Two-sided bounds on the three lowest M = 0⁺ levels of charges −1, −1, +6 with masses 1.2, 1, ∞ in a plane

Particles 1, 2 and 3 have charges −1, −1, +6 and masses 1.2, 1, ∞, and move in a continuous plane, with 1/r potentials. With ħ = 1,
H = p₁²/2.4 + p₂²/2 − 6/r₁ − 6/r₂ + 1/r₁₂,
where r₁ and r₂ are measured from particle 3.
The M = 0⁺ sector has angular momentum 0 and even parity under reflection. Its continuum starts at E∞ = −86.4, the 1s energy of the pair (1, 3). Enclose its lowest levels E₁ ≤ E₂ ≤ E₃, relative to the binding energies Bₖ = E∞ − Eₖ.

Bounds and the final ranges are rounded outwards (lower ends down, upper ends up). Gaps, shortfalls and percentages come from the printed numbers, unless stated otherwise.

Dropping the repulsion. Removing the positive term 1/r₁₂ lowers every level and leaves the hydrogenic energies −21.6/(n₁ − ½)² − 18/(n₂ − ½)², of which those with both particles above 1s lie in the continuum. So E₁ ≥ −158.400 (1s1s), E₂ ≥ −94.400 (1s2s), E₃ ≥ −89.280 (1s3s) and E₄ ≥ −87.870 (1s4s). Particle 1's orbital is named first. The radial functions begin 1s ∝ exp(−14.4r₁), 1s ∝ exp(−12r₂), 2s ∝ (1 − 8r₂) exp(−4r₂), 3s ∝ (1 − 9.6r₂ + 11.52r₂²) exp(−2.4r₂) and 4s ∝ (1 − (72/7)r₂ + 17.6r₂² − 6.72r₂³) exp(−(12/7)r₂).

Bazley's projection. Part of the repulsion can be put back: summed over the lowest j of these states, Cauchy–Schwarz gives 1/r₁₂ ≥ Σ |m⟩(D⁻¹)ₘₙ⟨n| with Dₘₙ = ⟨m|r₁₂|n⟩. For 1s1s, 1s2s, 1s3s and 1s4s,
D ≈ [0.113, −0.0236, −0.00991, −0.00583; −0.0236, 0.588, −0.186, −0.0800; −0.00991, −0.186, 1.59, −0.457; −0.00583, −0.0800, −0.457, 3.08],
D⁻¹ ≈ [8.95, 0.402, 0.116, 0.0445; 0.402, 1.80, 0.237, 0.0828; 0.116, 0.237, 0.689, 0.109; 0.0445, 0.0828, 0.109, 0.343],
whose diagonal keeps 58%, 76%, 77% and 74% of their mean repulsions 15.4, 2.37, 0.896 and 0.466. Adding such a matrix, unrounded, to the j energies and diagonalizing gives the bounds below, for some of the j tried. States left out keep their energies, and are named in brackets where they set a bound.
j | up to | E₁ ≥ | E₂ ≥ | E₃ ≥ | E₄ ≥
1 | 1s1s | −149.538 | −94.400 (1s2s) | −89.280 (1s3s) | −87.870 (1s4s)
2 | 1s2s | −149.466 | −92.682 | −89.280 (1s3s) | −87.870 (1s4s)
3 | 1s3s | −149.451 | −92.625 | −88.613 | −87.870 (1s4s)
4 | 1s4s | −149.445 | −92.609 | −88.587 | −87.514
5 | 1s5s | −149.442 | −92.602 | −88.579 | −87.502
9 | 1s9s | −149.439 | −92.594 | −88.572 | −87.494

Temple and Lehmann. Take the bound on E₄ as ρ = −87.494. No level lies between E₃ and ρ, so (H − E₃)(H + 87.494) ≥ 0. Any ψ with ⟨H⟩ < −87.494 and variance σ² then gives E₃ ≥ ⟨H⟩ − σ²/(−87.494 − ⟨H⟩). Temple's bound uses the third Rayleigh–Ritz function, and Lehmann's the function that maximizes the right-hand side, among
ψ = P(Ω) exp(−14.4r₁ − 3.4r₂) + P(Ω − 1) exp(−4.1r₁ − 12r₂) + P(Ω − 2) exp(−17r₁ − 17r₂),
where each P(n) is a polynomial of degree n in r₁, r₂, r₁₂ (absent for n < 0). In a plane 1/r isn't square-integrable, so ‖Hψ‖ is finite only if the poles cancel. P is therefore restricted so that each term has the logarithmic slopes −14.4 in r₁, −12 in r₂ and 12/11 in r₁₂ at every contact where it doesn't vanish. The first that qualifies is, to three digits,
(1 − 8.6r₂ + 1.09r₁₂ − 9.38r₂r₁₂) exp(−14.4r₁ − 3.4r₂).
For φ = exp(−14.4r₁ − 3.4r₂), with θᵢ the angle at particle i,
Hφ/φ ≈ −92.18 − 4.3/r₂ + 1/r₁₂,
[H, r₁₂]φ/φ ≈ −0.917/r₁₂ + 12 cos θ₁ + 3.4 cos θ₂,
so a factor 1 + 1.09r₁₂ cancels φ's pole at r₁₂ = 0. The table gives the Ritz upper bound, that function's variance, the two lower bounds, and the gap from Lehmann to Ritz.
Ω | terms | Ritz | σ² | Temple | Lehmann | gap/B₃ | seconds
3 | 11 | −87.88 | 16.9 | −132 | −92.4 | 2.2 | 0.2
4 | 31 | −88.40 | 3.08 | −91.8 | −89.16 | 0.37 | 0.3
5 | 68 | −88.446 | 0.200 | −88.66 | −88.470 | 0.012 | 0.6
6 | 123 | −88.4517 | 0.0494 | −88.504 | −88.4585 | 0.0033 | 2
7 | 199 | −88.4525 | 0.00795 | −88.4608 | −88.4544 | 9.3e-4 | 3
8 | 299 | −88.45258 | 0.00188 | −88.4546 | −88.45345 | 4.2e-4 | 8
At Ω = 4, by the unrounded values, Lehmann gives up about 0.028 in ⟨H⟩ to cut σ² from 3.08 to 0.683. Interval arithmetic certifies −88.45345 ≤ E₃ ≤ −88.45258, and the upper bound gives the scale B₃ ≈ 2.053.

What mattered for E₃. With the space at Ω = 6 restricted in one way at a time, the unrounded bounds lie this far from the unrounded Ritz value at Ω = 8, in units of B₃:
restriction | terms | Ritz above | Lehmann below
full space | 123 | 3.9e-4 | 0.0029
without exp(−4.1r₁ − 12r₂) | 84 | 4.5e-4 | 0.0053
without exp(−17r₁ − 17r₂) | 103 | 9.1e-4 | 0.045
Lifting the cusp conditions, at the price of an infinite variance, takes the Ritz excess from 0.025 to 0.015 at Ω = 4 (65 terms), from 0.0031 to 0.0019 at Ω = 5 (111 terms) and from 3.9e-4 to 2.0e-4 at Ω = 6 (175 terms).

Level 2. The lower bound on E₃, rounded down, now serves as ρ = −88.46, with
ψ = P(Ω) exp(−14.4r₁ − 5.6r₂) + P(Ω − 1) exp(−6.8r₁ − 12r₂) + P(Ω − 2) exp(−22r₁ − 22r₂). Its first term has Hφ/φ ≈ −102.08 − 3.2/r₂ + 1/r₁₂.
Ω | terms | Ritz | σ² | Temple | Lehmann | gap/B₂ | seconds
2 | 2 | −90.67 | 205 | −184 | −123 | 5.6 | 0.06
3 | 11 | −92.12 | 3.70 | −93.2 | −92.80 | 0.12 | 0.1
4 | 31 | −92.192 | 0.755 | −92.40 | −92.284 | 0.016 | 0.3
5 | 68 | −92.1987 | 0.0821 | −92.221 | −92.2041 | 9.3e-4 | 0.6
6 | 123 | −92.19912 | 0.0134 | −92.2028 | −92.2010 | 3.2e-4 | 1
7 | 199 | −92.19914 | 0.00407 | −92.2003 | −92.19980 | 1.1e-4 | 3
8 | 299 | −92.199144 | 0.00201 | −92.19969 | −92.19948 | 5.8e-5 | 7
So −92.19948 ≤ E₂ ≤ −92.199144, and the upper bound gives the scale B₂ ≈ 5.799.

Uncertified moments of three trial functions for E₂:
function | Ritz, Ω = 3 | Lehmann, Ω = 3 | Ritz, Ω = 8
⟨r₁⟩ | 0.06947 | 0.06984 | 0.06961
⟨r₂⟩ | 0.6240 | 0.5930 | 0.6711
⟨r₁₂⟩ | 0.6286 | 0.5984 | 0.6754
⟨1/r₁₂⟩ | 2.109 | 2.249 | 2.034

Level 1. The lower bound on E₂, rounded down, now serves as ρ = −92.2, with
ψ = P(Ω) exp(−14.4r₁ − 18r₂) + P(Ω − 1) exp(−22r₁ − 12r₂) + P(Ω − 1) exp(−51r₁ − 51r₂). Its first term has Hφ/φ ≈ −248.4 + 3/r₂ + 1/r₁₂.
Ω | terms | Ritz | σ² | Temple | Lehmann | gap/B₁ | seconds
2 | 2 | −142.2 | 391 | −150.1 | −148.1 | 0.10 | 0.03
3 | 12 | −143.654 | 11.13 | −143.88 | −143.753 | 0.0017 | 0.1
4 | 38 | −143.6834 | 0.919 | −143.702 | −143.6884 | 8.7e-5 | 0.3
5 | 80 | −143.68418 | 0.0716 | −143.6856 | −143.68466 | 8.4e-6 | 0.5
6 | 141 | −143.684200 | 0.00776 | −143.68436 | −143.684286 | 1.5e-6 | 2
7 | 224 | −143.6842007 | 0.00316 | −143.684263 | −143.684237 | 6.3e-7 | 4
So −143.684237 ≤ E₁ ≤ −143.6842007, and the upper bound gives the scale B₁ ≈ 57.28.

Lehmann's bound on E₁ at Ω = 5, with other proved values of ρ, each rounded down, and its shortfall from the upper bound −143.6842007:
level that ρ bounds, and how | ρ | E₁ ≥ | shortfall/B₁
E₂, no repulsion | −94.4 | −143.68470 | 8.7e-6
E₂, Bazley, j = 9 | −92.6 | −143.68467 | 8.2e-6
E₂, as above | −92.2 | −143.68466 | 8.0e-6

Bazley's slack. At j = 9, with an eigenvector of about 1.00 1s1s − 0.0073 1s2s − 0.0021 1s3s − 9.4e-4 1s4s + …, the bound E₁ ≥ −149.439 falls short of the best upper bound by 0.10 B₁. By the unrounded bounds, adding the single state 2s2s recovers 0.0051% of the shortfall and 2p2p 0.077%. Adding 2s3s recovers under 0.001%. These gains needn't add, and these states together recover 0.11%.

What follows. Far out, particle 2 feels −5/r, so B = 12.5/ν² defines an effective quantum number ν. The last 3 columns show how far each lower bound falls short of the best upper one, divided by that level's scale.
k | Bₖ | ν | no repulsion | Bazley | Lehmann
1 | 57.2842007 to 57.2842370 | 0.467 to 0.468 | 0.26 | 0.10 | 6.3e-7
2 | 5.799144 to 5.799480 | 1.468 to 1.469 | 0.38 | 0.068 | 5.8e-5
3 | 2.05258 to 2.05345 | 2.467 to 2.468 | 0.40 | 0.058 | 4.2e-4